Testing the harmonic approximation for a quadratic-plus-quartic potential in three dimensions

(a) A particle in three dimensions has H = −∇² + V with V = 4r⁴ + r²/4 (ħ²/2m = 1). E₀ is its lowest energy. Let C be the estimate of E₀ from the harmonic approximation at the minimum of V. Prove or refute the claim E₀ ≥ C.
(b) E₀ is its lowest energy with angular momentum ℓ = 2. The rest is as in (a).
(c) E₀ is its lowest energy with angular momentum ℓ = 3. The rest is as in (a).

Bounds are rounded outwards (lower ones down, upper ones up). Gaps and percentages come from the rounded numbers as printed.

(a) The ground state has no node, so work among radial states. Here ∇²ψ = ψ″ + 2ψ′/r, with weight r².

V is least at r = 0, where V ≈ (1/4)r², a 3-dimensional oscillator. So C = 3(1/2) = 3/2 = 1.5.

For real W(r), integrating ‖ψ′ + Wψ‖² by parts gives H = A†A + U, with A = d/dr + W and U = V + div W − W², where div W = W′ + 2W/r (it is enough to treat ψ that vanish near r = 0). As A†A ≥ 0, E₀ ≥ inf U, and a number lies under U if the difference can be written with no negative term. With W = ar, U = 4r⁴ + (1/4 − a²)r² + 3a, and inf U is largest near a = 2.33. For W = 2r,
  div W = 6 and W² = 4r²
  U = 4r⁴ − 15r²/4 + 6
  U − 5 = 4r⁴ − 15r²/4 + 1 = 4(r² − 1/2)² + r²/4 ≥ 0
so E₀ ≥ 5. That exceeds C, so the claim is true here.

Upper bound. The mean energy of any trial state is at least E₀. The state ψ = e^(−ar²/2) has ⟨rⁿ⁺²⟩/⟨rⁿ⟩ = (n + 3)/(2a), and kinetic energy 3a/2. So ⟨H⟩ = 3a/2 + 15/a² + 3/(8a), which has a minimum near a = 2.75, and a = 8/3 gives E₀ ≤ 4 + 135/64 + 9/64 = 25/4 = 6.25.

A more flexible state does better. Take ψ = (1 + 4r²/3)φ with φ = e^(−2r²), so that ψ′/φ = −16r³/3 − 4r/3. Averaging over the normalized φ², ⟨rⁿ⁺²⟩/⟨rⁿ⟩ = (n + 3)/8, so ⟨r²⟩ = 3/8, ⟨r⁴⟩ = 15/64, ⟨r⁶⟩ = 105/512 and ⟨r⁸⟩ = 945/4096. Then
  norm = ⟨16r⁴/9 + 8r²/3 + 1⟩ = 5/12 + 1 + 1 = 29/12
  kinetic = ⟨256r⁶/9 + 128r⁴/9 + 16r²/9⟩ = 35/6 + 10/3 + 2/3 = 59/6
  potential = ⟨64r⁸/9 + 100r⁶/9 + 14r⁴/3 + r²/4⟩ = 105/64 + 875/384 + 35/32 + 3/32 = 1961/384
and E₀ ≤ (59/6 + 1961/384)/(29/12) = 5737/928 < 6.183.

So 5.000 ≤ E₀ ≤ 6.183, a gap of 19% of the zero-point energy. Numerically (uncertified) E₀ ≈ 6.1727. On the same scale the lower bound misses it by 19%, and the upper bounds 6.250 and 6.183 by 1.3% and 0.17%. C = 1.5 lies below the numerical E₀ by 76% of that scale.

(b) Writing ψ = r²Yf(r), with Y a spherical harmonic, makes f a radial function in 7 dimensions, with ∇²f = f″ + 6f′/r and weight r⁶.

V is least at r = 0, where V ≈ (1/4)r², a 7-dimensional oscillator. So C = 7(1/2) = 7/2 = 3.5.

For real W(r), integrating ‖f′ + Wf‖² by parts gives H = A†A + U, with A = d/dr + W and U = V + div W − W², where div W = W′ + 6W/r (it is enough to treat f that vanish near r = 0). With W = ar, U = 4r⁴ + (1/4 − a²)r² + 7a, and inf U is largest near a = 3.06. For W = 3r,
  div W = 21 and W² = 9r²
  U = 4r⁴ − 35r²/4 + 21
  U − 97/6 = 4r⁴ − 35r²/4 + 29/6 = 4(r² − 35/32)² + 37/768 ≥ 0
so E₀ ≥ 97/6 > 16.166. That exceeds C, so the claim is true here.

Upper bound. The state f = e^(−ar²/2) has ⟨rⁿ⁺²⟩/⟨rⁿ⟩ = (n + 7)/(2a), and kinetic energy 7a/2. So ⟨H⟩ = 7a/2 + 63/a² + 7/(8a), which has a minimum near a = 3.33, and a = 7/2 gives E₀ ≤ 49/4 + 36/7 + 1/4 = 247/14 < 17.643.

A more flexible state does better. Take f = (1 + 6r²/5)φ with φ = e^(−21r²/10), so that f′/φ = −126r³/25 − 9r/5. Averaging over the normalized φ², ⟨rⁿ⁺²⟩/⟨rⁿ⟩ = 5(n + 7)/42, so ⟨r²⟩ = 5/6, ⟨r⁴⟩ = 25/28, ⟨r⁶⟩ = 1375/1176 and ⟨r⁸⟩ = 89375/49392. Then
  norm = ⟨36r⁴/25 + 12r²/5 + 1⟩ = 9/7 + 2 + 1 = 30/7
  kinetic = ⟨15876r⁶/625 + 2268r⁴/125 + 81r²/25⟩ = 297/10 + 81/5 + 27/10 = 243/5
  potential = ⟨144r⁸/25 + 249r⁶/25 + 23r⁴/5 + r²/4⟩ = 3575/343 + 4565/392 + 115/28 + 5/24 = 108595/4116
and E₀ ≤ (243/5 + 108595/4116)/(30/7) < 17.497.

So 16.166 ≤ E₀ ≤ 17.497, a gap of 7.6% of the height above the bottom of the well. Numerically (uncertified) E₀ ≈ 17.4794. On the same scale the lower bound misses it by 7.5%, and the upper bounds 17.643 and 17.497 by 0.94% and 0.10%. C = 3.5 lies below the numerical E₀ by 80% of that scale.

(c) Writing ψ = r³Yf(r), with Y a spherical harmonic, makes f a radial function in 9 dimensions, with ∇²f = f″ + 8f′/r and weight r⁸.

V is least at r = 0, where V ≈ (1/4)r², a 9-dimensional oscillator. So C = 9(1/2) = 9/2 = 4.5.

For real W(r), integrating ‖f′ + Wf‖² by parts gives H = A†A + U, with A = d/dr + W and U = V + div W − W², where div W = W′ + 8W/r (it is enough to treat f that vanish near r = 0). With W = ar, U = 4r⁴ + (1/4 − a²)r² + 9a, and inf U is largest near a = 3.33. For W = 3r,
  div W = 27 and W² = 9r²
  U = 4r⁴ − 35r²/4 + 27
  U − 133/6 = 4r⁴ − 35r²/4 + 29/6 = 4(r² − 35/32)² + 37/768 ≥ 0
so E₀ ≥ 133/6 > 22.166. That exceeds C, so the claim is true here.

Upper bound. The state f = e^(−ar²/2) has ⟨rⁿ⁺²⟩/⟨rⁿ⟩ = (n + 9)/(2a), and kinetic energy 9a/2. So ⟨H⟩ = 9a/2 + 99/a² + 9/(8a), which has a minimum near a = 3.55, and a = 7/2 gives E₀ ≤ 63/4 + 396/49 + 9/28 = 2367/98 < 24.154.

A more flexible state does better. Take f = (1 + 3r²/2)φ with φ = e^(−9r²/4), so that f′/φ = −27r³/4 − 3r/2. Averaging over the normalized φ², ⟨rⁿ⁺²⟩/⟨rⁿ⟩ = (n + 9)/9, so ⟨r²⟩ = 1, ⟨r⁴⟩ = 11/9, ⟨r⁶⟩ = 143/81 and ⟨r⁸⟩ = 715/243. Then
  norm = ⟨9r⁴/4 + 3r² + 1⟩ = 11/4 + 3 + 1 = 27/4
  kinetic = ⟨729r⁶/16 + 81r⁴/4 + 9r²/4⟩ = 1287/16 + 99/4 + 9/4 = 1719/16
  potential = ⟨9r⁸ + 201r⁶/16 + 19r⁴/4 + r²/4⟩ = 715/27 + 9581/432 + 209/36 + 1/4 = 7879/144
and E₀ ≤ (1719/16 + 7879/144)/(27/4) = 11675/486 < 24.023.

So 22.166 ≤ E₀ ≤ 24.023, a gap of 7.7% of the height above the bottom of the well. Numerically (uncertified) E₀ ≈ 24.0112. On the same scale the lower bound misses it by 7.7%, and the upper bounds 24.154 and 24.023 by 0.59% and 0.049%. C = 4.5 lies below the numerical E₀ by 81% of that scale.